Model of an ion on its first red and second blue sidebands: lowest level of a sector

A doublet (σz = ±1, σ₊ = σ₋† = |↑⟩⟨↓|) couples to an untruncated oscillator a. In units of a's quantum,
H = a†a + 0.25σz + 0.6(aσ₊ + a†σ₋) + 0.4(a†²σ₊ + a²σ₋).
Enclose the lowest energy E among the states that H connects to |0,↓⟩ (no quanta).

Bounds are rounded outwards (lower ones down, upper ones up). Gaps, misses and percentage errors come from the printed numbers.

aσ₊ annihilates |0,↓⟩, and a†²σ₊ and a†σ₋ alternately generate |0,↓⟩, |2,↑⟩, |3,↓⟩, |5,↑⟩, |6,↓⟩, …. In this chain d(n) = ⟨n|H|n⟩ and β(n) = ⟨n−1|H|n⟩², counting sites from 0.
|3j,↓⟩: d(2j) = 3j − 0.25, β(2j) = 0.36(3j).
|3j+2,↑⟩: d(2j+1) = (3j+2) + 0.25 = 3j + 2.25, β(2j+1) = 0.16(3j+2)(3j+1).
Thus d = −0.25, 2.25, 2.75, 5.25, 5.75, 8.25, 8.75, 11.25, … and β = 0, 0.32, 1.08, 3.2, 2.16, 8.96, 3.24, 17.6, ….

For any weight q > 0, a link can lower the energy by at most qψ(n)² + (β/q)ψ(n−1)², by a completed square. So H ≥ diag R, with R(n) = d(n) − q(n) − β(n+1)/q(n+1) and q(0) = 0. The weights q(2j) = 0.6(3j) and q(2j+1) = 3j+2 give
R(2j) = 3j − 0.25 − 0.6(3j) − 0.16(3j+1) = 0.72j − 0.41,
R(2j+1) = 3j + 2.25 − (3j+2) − 0.6 = −0.35.
So R = −0.41, −0.35, 0.31, −0.35, 1.03, … and E ≥ R(0) = −0.41.

Now keep sites 0 to 4 exact. For the tail, q(2j) = 0.64(3j) and q(2j+1) = 0.64(3j+2) give
R(2j) = 3j − 0.25 − 0.64(3j) − 0.25(3j+1) = 0.33j − 0.5,
R(2j+1) = 3j + 2.25 − 0.64(3j+2) − 0.5625 = 1.08j + 0.4075.
Beyond site 4, R(n) ≥ R(6) = 0.49 ≥ x = −0.3945, so there the pivots of H − x, eliminated inwards by p(n) = d(n) − x − β(n+1)/p(n+1), are at least q(n). From q(5) = 5.12, rounding down:
p(4): 6.1445 − 8.96/5.12 → 4.3945
p(3): 5.6445 − 2.16/4.3945 → 5.1529
p(2): 3.1445 − 3.2/5.1529 → 2.5234
p(1): 2.6445 − 1.08/2.5234 → 2.2165
p(0): 0.1445 − 0.32/2.2165 → 0.0001
All are positive, so E ≥ −0.3945. The state ψ = (200, −51, 21, −7, 2) has Σψ² = 43095 and Σdψ² = −10000 + 5852.25 + 1212.75 + 257.25 + 23 = −2654.75, and the links subtract 2(10200√0.32 + 1071√1.08 + 147√3.2 + 14√2.16) ≥ 14333, so ⟨H⟩ ≤ (−2654.75 − 14333)/43095 ≤ −0.3941.

The coupling lowers the level by S = d(0) − E ≈ 0.144. Each row is a separate certificate, whose pivots keep more digits than the worked ones.
last site kept | lower (pivots) | upper (chain cut there) | gap/S | time
1 | −0.404 | −0.372 | 0.22 | 4 ms
2 | −0.3991 | −0.3894 | 0.067 | 3 ms
3 | −0.39447 | −0.39383 | 0.0044 | 3 ms
4 | −0.39438 | −0.39421 | 0.0012 | 3 ms
6 | −0.3943025 | −0.3943006 | 1.3e-5 | 4 ms
7 | −0.394301608 | −0.394301549 | 4.1e-7 | 4 ms

The bound −0.41 misses by 11% of S, of which 71% is ⟨R⟩ − R(0) and 29% the dropped squares. Uncertified, ⟨a†a⟩ ≈ 0.158 and ⟨σz⟩ ≈ −0.877.

Second-order perturbation theory about site 0 gives −0.25 − 0.32/2.5 ≈ −0.3780, which is too high by 11% of S. Fourth order adds (0.32/2.5²)(0.32/2.5 − 1.08/3) ≈ −0.0119, and the sum, −0.3899, is too high by 3.1% of S.

With the couplings scaled by λ, new round weights, and the miss and S taken from each row's upper bound:
λ | bound from the least R | E | its miss/S
0.25 | −0.26000 | [−0.25805, −0.25804] | 24%
0.5 | −0.29000 | [−0.28280, −0.28279] | 22%
1.5 | −0.870 | [−0.687, −0.686] | 42%
2 | −4.25 | [−2.08, −2.07] | 120%